# Selected configuration interaction with a rigorous bound on everything left out: the π electrons of ethenethiol

Ethenethiol (C₂H₄S, SMILES C=CS, with its heavy atoms numbered from the left). Bond lengths in Å: C1–C2 1.32. We keep 4 electrons in 4 localized RHF/def2-SVP orbitals, and freeze the other 28. Filled in the mean field: 1 = π(C1–C2), 2 = p(S). Empty: 3 = π*(C1–C2), 4 = outer sd(S). Outer orbitals lie beyond the valence shells. The exchange integrals (pq|pq) listed below are rounded up, to keep the repulsion positive.

H = Σ h_pq E_pq + ½ Σ (pq|rs) (E_pq E_rs − δ_qr E_ps), where E_pq = a†_p↑ a_q↑ + a†_p↓ a_q↓. It is defined by these rounded integrals, in units of 10 millihartree, with h_pq = h_qp and (pq|rs) = (qp|rs) = (rs|pq). Any others are zero.
h11 = −130, h22 = −129, h33 = −100, h44 = −50, h12 = −7, h13 = 8, h23 = 2
(11|11) = 45, (11|22) = 23, (11|33) = 46, (11|44) = 23, (22|22) = 46, (22|33) = 24, (22|44) = 47, (33|33) = 49, (33|44) = 25, (44|44) = 49
(12|12) = 1, (13|13) = 14, (23|23) = 2, (24|24) = 10, (34|34) = 1
(11|23) = −4, (22|12) = 1, (22|13) = −4, (22|23) = 4, (33|13) = −1, (33|23) = −4, (44|12) = 1, (44|13) = −4, (44|23) = 4
(12|13) = −2, (24|34) = 2

Proved bounds are rounded outwards, and the gaps between them come from the printed numbers. Means, estimates and other approximate numbers below are rounded one at a time, so a list of them can miss its exact total in the last digit, and one that shows as zero may just be small.

Let E be the lowest energy of 4 electrons with total spin 0. Diagonalizing H among a few configurations gives an upper bound, and second-order perturbation theory estimates what the others add. The aim is to turn that estimate into a lower bound, without using any matrix element between two of the others. Write n1 = E_11, T12 = E_12 + E_21 and so on.

## A cheap bound that depends only on the occupations

Let δn = n − (2, 2, 0, 0), and let X_pq be δn_p for p = q and T_pq for p < q. Let W = ½ Σ (pq|rs) X_pq X_rs, summed over p ≤ q and r ≤ s. Then H − W is a one-electron operator, which is h plus the mean field's Hartree potential, less its Hartree energy and the self-interaction ½ Σ (pr|rq) E_pq:
H − W = −363 − 24 δn1 − 20.5 δn2 + 7 δn3 + 60 δn4 − 5.5 T12 + 0.5 T13 + 2 T23
Completing the square on each T in W leaves a screened repulsion between the δn alone. Rounded, with its diagonal lowered until an exact Cholesky factorization shows that W − W′ is a sum of squares, it is
W′ = 18 δn1² + 18 δn2² + 20 δn3² + 19.5 δn4² + 31 δn1 δn2 + 38 δn1 δn3 + 31 δn1 δn4 + 32 δn2 δn3 + 38 δn2 δn4 + 33 δn3 δn4
Squaring a_p ± a_q and its adjoint shows that ±T_pq is at most n_p + n_q, at most 4 − n_p − n_q, and so at most 2. Bound each T in H − W by the first of these if the mean field puts fewer than two electrons in p and q, by the second if it puts more, and otherwise by 2. Then H ≥ M, where
M = −368 − 18.5 δn1 − 15 δn2 + 7 δn3 + 60 δn4 + W′

From here on, write the occupations in a row, and measure energies from that of the mean-field determinant 2200, which is −337. M is −31 there, so it is a poor bound by itself. But it is positive for most occupations, and only three of the 19 ways to occupy the orbitals with this spin have M ≤ 0:
2200: −31, 2110: −3, 1210: −5.5

## Completing the square on the coupling

Let P project on some chosen occupations, with all their spin couplings, and Q on the rest. Take an energy L below the M of all the rest, and let D = Q (M − L) Q and C = Q H P. Then
H − L = (D + C)† D⁻¹ (D + C) + Q (H − M) Q + [P (H − L) P − C† D⁻¹ C].
The first two terms are nonnegative, so E ≥ L whenever the small matrix in brackets is. That matrix is second-order perturbation theory, with M in its denominators in place of the true energies. In each round below, the matrix in brackets was checked to be positive in exact arithmetic, and the upper bound, which is the lowest eigenvalue of PHP rounded up, was checked too. We stop if the two bounds differ by less than 1 millihartree plus 12% of the upper bound's size. Start with P as the occupations just listed.

## Round 1

P has three states. The upper bound is 0.00, and the highest L that works is −7.95. The lowest eigenvector x of the matrix in brackets has its main weights of about 1.00 on 2200.
For the main occupations outside P, the table shows the length v of the part of Hx that has them, the mean energy H̄ of that part, and how much it lowers the energy of x in perturbation theory and in the bound. The table has up to ten of them, those for which its last column is largest.

| occupations | v | H̄ | M | v²/(H̄ − L) | v²/(M − L) |
| --- | --- | --- | --- | --- | --- |
| 2020 | 1.70 | 127.0 | 37 | 0.02 | 0.06 |
| 2002 | 10.07 | 163.0 | 117 | 0.59 | 0.81 |
| 1120 | 0.05 | 75.0 | 23.5 | 0.00 | 0.00 |
| 1102 | 0.03 | 181.0 | 129.5 | 0.00 | 0.00 |
| 1012 | 0.16 | 211.0 | 144.5 | 0.00 | 0.00 |
| 0220 | 14.09 | 66.0 | 20 | 2.68 | 7.10 |

Summed over everything outside P, with unrounded values, the energy of x is lowered by about 3.30 in perturbation theory and by 7.98 in the bound.
In the table, the difference is largest for 0220, so move that into P.

## Round 2

P has four states. The upper bound is −2.85, and the highest L that works is −3.86. The lowest eigenvector x of the matrix in brackets has its main weights of about 0.96 on 2200 and 0.04 on 0220.

| occupations | v | H̄ | M | v²/(H̄ − L) | v²/(M − L) |
| --- | --- | --- | --- | --- | --- |
| 2020 | 1.70 | 127.0 | 37 | 0.02 | 0.07 |
| 2002 | 9.80 | 163.0 | 117 | 0.58 | 0.79 |
| 1120 | 1.75 | 75.0 | 23.5 | 0.04 | 0.11 |
| 1102 | 0.02 | 181.0 | 129.5 | 0.00 | 0.00 |
| 1012 | 0.09 | 211.0 | 144.5 | 0.00 | 0.00 |
| 0202 | 0.21 | 242.0 | 152 | 0.00 | 0.00 |
| 0112 | 0.58 | 216.0 | 156 | 0.00 | 0.00 |
| 0022 | 2.05 | 233.0 | 172 | 0.02 | 0.02 |

Summed over everything outside P, with unrounded values, the energy of x is lowered by about 0.66 in perturbation theory and by 1.00 in the bound.
In the table, the difference is largest for 2020, 2002 and 1120, so move those into P.

## Round 3

P has seven states. The upper bound is −3.49, and the highest L that works is −3.55. The lowest eigenvector x of the matrix in brackets has its main weights of about 0.95 on 2200 and 0.04 on 0220.

Summed over everything outside P, with unrounded values, the energy of x is lowered by about 0.04 in perturbation theory and by 0.05 in the bound.
The two bounds are now close, so stop here.

## Result

So −340.55 ≤ E ≤ −340.49 is proved for this Hamiltonian. The window is 0.06 wide (about 0.60 millihartree), against the 3.49 by which the upper bound lies below the mean-field determinant. Diagonalizing in floating point gives E ≈ −340.54, which isn't part of the proof.

# The same method for 5 electrons in 4 orbitals of Si₃⁺ as a flat ring with equal angles and spacing 2.25 Å

Si₃⁺, as a flat ring with equal angles and spacing 2.25 Å. It lies in the xz plane. We keep 5 electrons in 4 localized ROHF/6-31G orbitals of the doublet, and freeze the other 36. Filled in the mean field: 1 = s(Si3), 2 = πy(Si1–Si2–Si3). Half filled: 3 = px(Si1) + sp(Si2) − sp(Si3). Empty: 4 = πy*(Si2–Si3). The exchange integrals (pq|pq) listed below are rounded up, to keep the repulsion positive.

H = Σ h_pq E_pq + ½ Σ (pq|rs) (E_pq E_rs − δ_qr E_ps), where E_pq = a†_p↑ a_q↑ + a†_p↓ a_q↓. It is defined by these rounded integrals, in units of 5 millihartree, with h_pq = h_qp and (pq|rs) = (qp|rs) = (rs|pq). Any others are zero.
h11 = −373, h22 = −308, h33 = −299, h44 = −279, h13 = 4, h24 = 21
(11|11) = 77, (11|22) = 52, (11|33) = 52, (11|44) = 57, (22|22) = 54, (22|33) = 50, (22|44) = 52, (33|33) = 55, (33|44) = 49, (44|44) = 59
(12|12) = 6, (13|13) = 10, (14|14) = 9, (23|23) = 2, (24|24) = 13, (34|34) = 3
(11|13) = −11, (11|24) = −13, (22|13) = 2, (33|13) = 2, (44|13) = −2
(12|14) = −6, (12|34) = 2, (13|24) = 5, (14|23) = 1, (14|34) = −2

Let E be the lowest energy of 5 electrons with total spin 1/2.

## A cheap bound that depends only on the occupations

Let δn = n − (2, 2, 1, 0), and let X_pq be δn_p for p = q and T_pq for p < q. Let W = ½ Σ (pq|rs) X_pq X_rs, summed over p ≤ q and r ≤ s. Then H − W is a one-electron operator, which is h plus the mean field's Hartree potential, less its Hartree energy and the self-interaction ½ Σ (pr|rq) E_pq:
H − W = −1171.5 − 114 δn1 − 83.5 δn2 − 75 δn3 − 54 δn4 − 6.5 T13 − 2 T24
Completing the square on each T in W leaves a screened repulsion between the δn alone. Rounded, with its diagonal lowered until an exact Cholesky factorization shows that W − W′ is a sum of squares, it is
W′ = 29 δn1² + 26 δn2² + 26.5 δn3² + 28.5 δn4² + 53 δn1 δn2 + 53 δn1 δn3 + 56 δn1 δn4 + 50 δn2 δn3 + 52 δn2 δn4 + 49 δn3 δn4
Squaring a_p ± a_q and its adjoint shows that ±T_pq is at most n_p + n_q, at most 4 − n_p − n_q, and so at most 2. Bound each T in H − W by the first of these if the mean field puts fewer than two electrons in p and q, by the second if it puts more, and otherwise by 2. Then H ≥ M, where
M = −1182 − 107.5 δn1 − 83.5 δn2 − 68.5 δn3 − 54 δn4 + W′

From here on, write the occupations in a row, and measure energies from that of the mean-field determinant 2210, which is −1142. M is −40 there, so it is a poor bound by itself. But it is positive for most occupations, and only four of the 16 ways to occupy the orbitals with this spin have M ≤ 0:
2210: −40, 2201: −19.5, 2120: −22.5, 2111: −8

## Completing the square on the coupling

In each round below, the matrix in brackets was checked to be positive in exact arithmetic, and the upper bound, which is the lowest eigenvalue of PHP rounded up, was checked too. Start with P as the occupations just listed.

## Round 1

P has five states. The upper bound is −0.04, and the highest L that works is −7.10. The lowest eigenvector x of the matrix in brackets has its main weights of about 1.00 on 2210.

| occupations | v | H̄ | M | v²/(H̄ − L) | v²/(M − L) |
| --- | --- | --- | --- | --- | --- |
| 2012 | 12.95 | 74.0 | 29 | 2.07 | 4.65 |
| 1220 | 1.22 | 52.0 | 1.5 | 0.03 | 0.17 |
| 1202 | 1.97 | 93.0 | 40.5 | 0.04 | 0.08 |
| 1121 | 6.65 | 91.1 | 29.5 | 0.45 | 1.21 |
| 1022 | 0.15 | 116.0 | 62.5 | 0.00 | 0.00 |
| 0212 | 8.75 | 157.0 | 73 | 0.47 | 0.96 |

Summed over everything outside P, with unrounded values, the energy of x is lowered by about 3.05 in perturbation theory and by 7.07 in the bound.
In the table, the difference is largest for 2012 and 1121, so move those into P.

## Round 2

P has eight states. The upper bound is −2.59, and the highest L that works is −5.35. The lowest eigenvector x of the matrix in brackets has its main weights of about 0.91 on 2210, 0.02 on 2111, 0.02 on 2012 and 0.05 on 1121.

| occupations | v | H̄ | M | v²/(H̄ − L) | v²/(M − L) |
| --- | --- | --- | --- | --- | --- |
| 1220 | 5.81 | 52.0 | 1.5 | 0.59 | 4.93 |
| 1202 | 1.75 | 93.0 | 40.5 | 0.03 | 0.07 |
| 1022 | 2.24 | 116.0 | 62.5 | 0.04 | 0.07 |
| 0212 | 7.27 | 157.0 | 73 | 0.33 | 0.67 |

Summed over everything outside P, with unrounded values, the energy of x is lowered by about 0.99 in perturbation theory and by 5.74 in the bound.
In the table, the difference is largest for 1220, so move that into P.

## Round 3

P has nine states. The upper bound is −2.69, and the highest L that works is −3.57. The lowest eigenvector x of the matrix in brackets has its main weights of about 0.97 on 2210 and 0.02 on 2012.

| occupations | v | H̄ | M | v²/(H̄ − L) | v²/(M − L) |
| --- | --- | --- | --- | --- | --- |
| 1202 | 1.84 | 93.0 | 40.5 | 0.04 | 0.08 |
| 1022 | 0.69 | 116.0 | 62.5 | 0.00 | 0.01 |
| 0212 | 7.92 | 157.0 | 73 | 0.39 | 0.82 |

Summed over everything outside P, with unrounded values, the energy of x is lowered by about 0.43 in perturbation theory and by 0.90 in the bound.
In the table, the difference is largest for 0212, so move that into P.

## Round 4

P has ten states. The upper bound is −3.06, and the highest L that works is −3.13. The lowest eigenvector x of the matrix in brackets has its main weights of about 0.97 on 2210 and 0.03 on 2012.

Summed over everything outside P, with unrounded values, the energy of x is lowered by about 0.03 in perturbation theory and by 0.06 in the bound.
The two bounds are now close, so stop here.

## Result

So −1145.13 ≤ E ≤ −1145.06 is proved for this Hamiltonian. The window is 0.07 wide (about 0.35 millihartree), against the 3.06 by which the upper bound lies below the mean-field determinant. Diagonalizing in floating point gives E ≈ −1145.10, which isn't part of the proof.

# The same method for 5 electrons in 5 orbitals of the cyanomethyl radical with its C1–H5 bond stretched to 1.20 Å

The cyanomethyl radical (C₂H₂N, SMILES [CH2]C#N, with its heavy atoms numbered from the left), with its C1–H5 bond stretched from 1.07 to 1.20 Å. Bond lengths in Å: C2–N 1.16. We keep 5 electrons in 5 localized ROHF/6-31G orbitals of the doublet, and freeze the other 16. Filled in the mean field: 1 = σ(C1–H5), 2 = π(C2–N). Half filled: 3 = p(C1) − p(N). Empty: 4 = π*(C2–N), 5 = σ*(C1–H5). The exchange integrals (pq|pq) listed below are rounded up, to keep the repulsion positive.

H = Σ h_pq E_pq + ½ Σ (pq|rs) (E_pq E_rs − δ_qr E_ps), where E_pq = a†_p↑ a_q↑ + a†_p↓ a_q↓. It is defined by these rounded integrals, in millihartree, with h_pq = h_qp and (pq|rs) = (qp|rs) = (rs|pq). Any others are zero.
h11 = −2209, h22 = −1749, h33 = −1789, h44 = −1341, h55 = −1455, h15 = −169, h23 = −139, h24 = −92, h34 = 80
(11|11) = 645, (11|22) = 234, (11|33) = 427, (11|44) = 265, (11|55) = 612, (22|22) = 489, (22|33) = 309, (22|44) = 495, (22|55) = 230, (33|33) = 481, (33|44) = 339, (33|55) = 417, (44|44) = 524, (44|55) = 261, (55|55) = 630
(12|12) = 3, (13|13) = 35, (14|14) = 7, (15|15) = 159, (23|23) = 57, (24|24) = 133, (25|25) = 2, (34|34) = 68, (35|35) = 22, (45|45) = 5
(11|15) = 10, (11|23) = 70, (11|24) = 24, (11|34) = −87, (22|15) = 36, (22|23) = −54, (22|24) = 4, (22|34) = 65, (33|15) = 100, (33|23) = 62, (33|24) = 9, (33|34) = −74, (44|15) = 48, (44|23) = −42, (44|24) = 14, (44|34) = 56, (55|15) = −17, (55|23) = 68, (55|24) = 23, (55|34) = −85
(12|13) = 8, (12|14) = −3, (12|25) = 1, (12|35) = 6, (12|45) = −2, (13|14) = −14, (13|25) = 6, (13|35) = 24, (13|45) = −11, (14|25) = −2, (14|35) = −10, (14|45) = 5, (15|23) = 23, (15|24) = 5, (15|34) = −30, (23|24) = 49, (23|34) = −56, (24|34) = −35, (25|35) = 5, (25|45) = −2, (35|45) = −9

Let E be the lowest energy of 5 electrons with total spin 1/2.

## A cheap bound that depends only on the occupations

Let δn = n − (2, 2, 1, 0, 0), and let X_pq be δn_p for p = q and T_pq for p < q. Let W = ½ Σ (pq|rs) X_pq X_rs, summed over p ≤ q and r ≤ s. Then H − W is a one-electron operator, which is h plus the mean field's Hartree potential, less its Hartree energy and the self-interaction ½ Σ (pr|rq) E_pq:
H − W = −6653 − 448.5 δn1 − 336 δn2 − 167.5 δn3 + 149.5 δn4 + 237 δn5 + 11.5 T15 − 38 T23 − 5.5 T24 − 42 T34
Completing the square on each T in W leaves a screened repulsion between the δn alone. Rounded, with its diagonal lowered until an exact Cholesky factorization shows that W − W′ is a sum of squares, it is
W′ = 261 δn1² + 187.5 δn2² + 179 δn3² + 209.5 δn4² + 248.5 δn5² + 340 δn1 δn2 + 339 δn1 δn3 + 361 δn1 δn4 + 487 δn1 δn5 + 365 δn2 δn3 + 388 δn2 δn4 + 346 δn2 δn5 + 379 δn3 δn4 + 343 δn3 δn5 + 369 δn4 δn5
Squaring a_p ± a_q and its adjoint shows that ±T_pq is at most n_p + n_q, at most 4 − n_p − n_q, and so at most 2. Bound each T in H − W by the first of these if the mean field puts fewer than two electrons in p and q, by the second if it puts more, and otherwise by 2. Then H ≥ M, where
M = −6767 − 448.5 δn1 − 298 δn2 − 171.5 δn3 + 107.5 δn4 + 237 δn5 + W′

From here on, write the occupations in a row, and measure energies from that of the mean-field determinant 22100, which is −6261. M is −506 there, so it is a poor bound by itself. But it is positive for most occupations, and only six of the 51 ways to occupy the orbitals with this spin have M ≤ 0:
22100: −506, 22010: −217.5, 22001: −13, 21200: −378, 21110: −91.5, 12200: −128

## Completing the square on the coupling

In each round below, the matrix in brackets was checked to be positive in exact arithmetic, and the upper bound, which is the lowest eigenvalue of PHP rounded up, was checked too. Start with P as the occupations just listed.

## Round 1

P has seven states. The upper bound is −12.7, and the highest L that works is −100.6. The lowest eigenvector x of the matrix in brackets has its main weights of about 0.98 on 22100.

| occupations | v | H̄ | M | v²/(H̄ − L) | v²/(M − L) |
| --- | --- | --- | --- | --- | --- |
| 21020 | 25.8 | 949 | 214 | 0.6 | 2.1 |
| 20210 | 44.6 | 821 | 37.5 | 2.2 | 14.4 |
| 20120 | 140.0 | 1016 | 341 | 17.6 | 44.4 |
| 12101 | 29.6 | 608 | 202 | 1.2 | 2.9 |
| 12011 | 32.1 | 1269 | 494.5 | 0.8 | 1.7 |
| 11201 | 27.1 | 1150 | 328 | 0.6 | 1.7 |
| 11111 | 13.1 | 1373 | 618.5 | 0.1 | 0.2 |
| 02210 | 11.7 | 1403 | 738.5 | 0.1 | 0.2 |
| 02102 | 157.8 | 1472 | 955 | 15.8 | 23.6 |
| 01112 | 18.4 | 1962 | 1373.5 | 0.2 | 0.2 |

Summed over everything outside P, with unrounded values, the energy of x is lowered by about 39.2 in perturbation theory and by 91.6 in the bound.
In the table, the difference is largest for 20210, 20120 and 02102, so move those into P.

## Round 2

P has ten states. The upper bound is −49.3, and the highest L that works is −62.5. The lowest eigenvector x of the matrix in brackets has its main weights of about 0.94 on 22100, 0.02 on 21110 and 0.02 on 20120.

| occupations | v | H̄ | M | v²/(H̄ − L) | v²/(M − L) |
| --- | --- | --- | --- | --- | --- |
| 21020 | 36.7 | 949 | 214 | 1.3 | 4.9 |
| 12101 | 31.5 | 611 | 202 | 1.5 | 3.8 |
| 12011 | 30.7 | 1257 | 494.5 | 0.7 | 1.7 |
| 11201 | 22.8 | 1134 | 328 | 0.4 | 1.3 |
| 11111 | 9.8 | 1165 | 618.5 | 0.1 | 0.1 |
| 10211 | 6.3 | 1624 | 745.5 | 0.0 | 0.0 |
| 02210 | 12.3 | 1403 | 738.5 | 0.1 | 0.2 |
| 01112 | 29.2 | 1963 | 1373.5 | 0.4 | 0.6 |
| 00212 | 16.4 | 2294 | 1498.5 | 0.1 | 0.2 |
| 00122 | 36.5 | 2490 | 1810 | 0.5 | 0.7 |

Summed over everything outside P, with unrounded values, the energy of x is lowered by about 5.3 in perturbation theory and by 13.7 in the bound.
In the table, the difference is largest for 21020, 12101, 12011 and 11201, so move those into P.

## Round 3

P has 17 states. The upper bound is −53.0, and the highest L that works is −55.6. The lowest eigenvector x of the matrix in brackets has its main weights of about 0.93 on 22100, 0.03 on 21110 and 0.02 on 20120.

Summed over everything outside P, with unrounded values, the energy of x is lowered by about 1.7 in perturbation theory and by 2.6 in the bound.
The two bounds are now close, so stop here.

## Result

So −6316.6 ≤ E ≤ −6314.0 is proved for this Hamiltonian. The window is 2.6 millihartree wide, against the 53 by which the upper bound lies below the mean-field determinant. Diagonalizing in floating point gives E ≈ −6315.8, which isn't part of the proof.

# The same method for 5 electrons in 5 orbitals of the cyanomethyl radical with its C1–H5 bond stretched to 1.65 Å

The cyanomethyl radical (C₂H₂N, SMILES [CH2]C#N, with its heavy atoms numbered from the left), with its C1–H5 bond stretched from 1.07 to 1.65 Å. Bond lengths in Å: C2–N 1.16. We keep 5 electrons in 5 localized ROHF/6-31G orbitals of the doublet, and freeze the other 16. Filled in the mean field: 1 = σ(C1–H5), 2 = π(C2–N). Half filled: 3 = p(C1) − p(N). Empty: 4 = π*(C2–N), 5 = σ*(C1–H5). The exchange integrals (pq|pq) listed below are rounded up, to keep the repulsion positive.

H = Σ h_pq E_pq + ½ Σ (pq|rs) (E_pq E_rs − δ_qr E_ps), where E_pq = a†_p↑ a_q↑ + a†_p↓ a_q↓. It is defined by these rounded integrals, in millihartree, with h_pq = h_qp and (pq|rs) = (qp|rs) = (rs|pq). Any others are zero.
h11 = −1876, h22 = −1729, h33 = −1712, h44 = −1314, h55 = −1501, h15 = −204, h23 = −120, h24 = −88, h34 = 52
(11|11) = 526, (11|22) = 221, (11|33) = 383, (11|44) = 248, (11|55) = 523, (22|22) = 491, (22|33) = 309, (22|44) = 495, (22|55) = 220, (33|33) = 486, (33|44) = 341, (33|55) = 384, (44|44) = 523, (44|55) = 248, (55|55) = 561
(12|12) = 2, (13|13) = 28, (14|14) = 6, (15|15) = 163, (23|23) = 57, (24|24) = 133, (25|25) = 2, (34|34) = 69, (35|35) = 21, (45|45) = 5
(11|15) = 13, (11|23) = 59, (11|24) = 23, (11|34) = −73, (22|15) = 44, (22|23) = −54, (22|24) = 3, (22|34) = 66, (33|15) = 115, (33|23) = 62, (33|24) = 10, (33|34) = −76, (44|15) = 57, (44|23) = −41, (44|24) = 15, (44|34) = 56, (55|15) = −13, (55|23) = 59, (55|24) = 21, (55|34) = −74
(12|13) = 6, (12|14) = −2, (12|25) = 1, (12|35) = 5, (12|45) = −2, (13|14) = −11, (13|25) = 5, (13|35) = 22, (13|45) = −9, (14|25) = −2, (14|35) = −9, (14|45) = 4, (15|23) = 25, (15|24) = 6, (15|34) = −33, (23|24) = 50, (23|34) = −56, (24|34) = −35, (25|35) = 4, (25|45) = −2, (35|45) = −9

Let E be the lowest energy of 5 electrons with total spin 1/2.

## A cheap bound that depends only on the occupations

Let δn = n − (2, 2, 1, 0, 0), and let X_pq be δn_p for p = q and T_pq for p < q. Let W = ½ Σ (pq|rs) X_pq X_rs, summed over p ≤ q and r ≤ s. Then H − W is a one-electron operator, which is h plus the mean field's Hartree potential, less its Hartree energy and the self-interaction ½ Σ (pr|rq) E_pq:
H − W = −6117.5 − 361.5 δn1 − 338.5 δn2 − 172.5 δn3 + 145 δn4 − 7 δn5 + 11.5 T15 − 39.5 T23 − 5 T24 − 43 T34
Completing the square on each T in W leaves a screened repulsion between the δn alone. Rounded, with its diagonal lowered until an exact Cholesky factorization shows that W − W′ is a sum of squares, it is
W′ = 220.5 δn1² + 182 δn2² + 175 δn3² + 202.5 δn4² + 230 δn5² + 310 δn1 δn2 + 309 δn1 δn3 + 328 δn1 δn4 + 434 δn1 δn5 + 355 δn2 δn3 + 376 δn2 δn4 + 325 δn2 δn5 + 371 δn3 δn4 + 323 δn3 δn5 + 345 δn4 δn5
Squaring a_p ± a_q and its adjoint shows that ±T_pq is at most n_p + n_q, at most 4 − n_p − n_q, and so at most 2. Bound each T in H − W by the first of these if the mean field puts fewer than two electrons in p and q, by the second if it puts more, and otherwise by 2. Then H ≥ M, where
M = −6233 − 361.5 δn1 − 299 δn2 − 176 δn3 + 102 δn4 − 7 δn5 + W′

From here on, write the occupations in a row, and measure energies from that of the mean-field determinant 22100, which is −5726. M is −507 there, so it is a poor bound by itself. But it is positive for most occupations, and only nine of the 51 ways to occupy the orbitals with this spin have M ≤ 0:
22100: −507, 22010: −222.5, 22001: −256, 21200: −382, 21110: −97.5, 21101: −128, 12200: −235, 12101: −136, 11201: −12

## Completing the square on the coupling

In each round below, the matrix in brackets was checked to be positive in exact arithmetic, and the upper bound, which is the lowest eigenvalue of PHP rounded up, was checked too. Start with P as the occupations just listed.

## Round 1

P has 13 states. The upper bound is −16.9, and the highest L that works is −139.7. The lowest eigenvector x of the matrix in brackets has its main weights of about 0.97 on 22100.

| occupations | v | H̄ | M | v²/(H̄ − L) | v²/(M − L) |
| --- | --- | --- | --- | --- | --- |
| 21020 | 26.8 | 943 | 200 | 0.7 | 2.1 |
| 20210 | 43.7 | 827 | 31.5 | 2.0 | 11.2 |
| 20120 | 138.7 | 1014 | 329 | 16.7 | 41.0 |
| 12011 | 35.6 | 956 | 151.5 | 1.2 | 4.4 |
| 11111 | 16.4 | 1017 | 275.5 | 0.2 | 0.6 |
| 10211 | 7.8 | 1228 | 403.5 | 0.0 | 0.1 |
| 10121 | 14.5 | 1286 | 704 | 0.1 | 0.2 |
| 02210 | 9.4 | 1099 | 498.5 | 0.1 | 0.1 |
| 02102 | 164.2 | 790 | 268 | 29.0 | 66.1 |
| 01112 | 20.1 | 1283 | 681.5 | 0.3 | 0.5 |

Summed over everything outside P, with unrounded values, the energy of x is lowered by about 50.4 in perturbation theory and by 126.7 in the bound.
In the table, the difference is largest for 20210, 20120 and 02102, so move those into P.

## Round 2

P has 16 states. The upper bound is −67.2, and the highest L that works is −80.8. The lowest eigenvector x of the matrix in brackets has its main weights of about 0.90 on 22100, 0.02 on 21110, 0.02 on 20120 and 0.04 on 02102.

| occupations | v | H̄ | M | v²/(H̄ − L) | v²/(M − L) |
| --- | --- | --- | --- | --- | --- |
| 21020 | 36.1 | 943 | 200 | 1.3 | 4.6 |
| 12011 | 29.2 | 934 | 151.5 | 0.8 | 3.7 |
| 11111 | 14.9 | 869 | 275.5 | 0.2 | 0.6 |
| 10211 | 11.0 | 1237 | 403.5 | 0.1 | 0.2 |
| 10121 | 18.9 | 1282 | 704 | 0.3 | 0.5 |
| 02210 | 8.9 | 1099 | 498.5 | 0.1 | 0.1 |
| 02012 | 7.5 | 1228 | 558.5 | 0.0 | 0.1 |
| 01112 | 38.2 | 1283 | 681.5 | 1.1 | 1.9 |
| 00212 | 21.5 | 1631 | 808.5 | 0.3 | 0.5 |
| 00122 | 47.8 | 1810 | 1112 | 1.2 | 1.9 |

Summed over everything outside P, with unrounded values, the energy of x is lowered by about 5.5 in perturbation theory and by 14.5 in the bound.
In the table, the difference is largest for 21020, 12011, 01112 and 00122, so move those into P.

## Round 3

P has 22 states. The upper bound is −71.4, and the highest L that works is −74.3. The lowest eigenvector x of the matrix in brackets has its main weights of about 0.89 on 22100, 0.03 on 21110, 0.02 on 20120 and 0.04 on 02102.

Summed over everything outside P, with unrounded values, the energy of x is lowered by about 1.5 in perturbation theory and by 3.1 in the bound.
The two bounds are now close, so stop here.

## Result

So −5800.3 ≤ E ≤ −5797.4 is proved for this Hamiltonian. The window is 2.9 millihartree wide, against the 71.4 by which the upper bound lies below the mean-field determinant. Diagonalizing in floating point gives E ≈ −5798.8, which isn't part of the proof.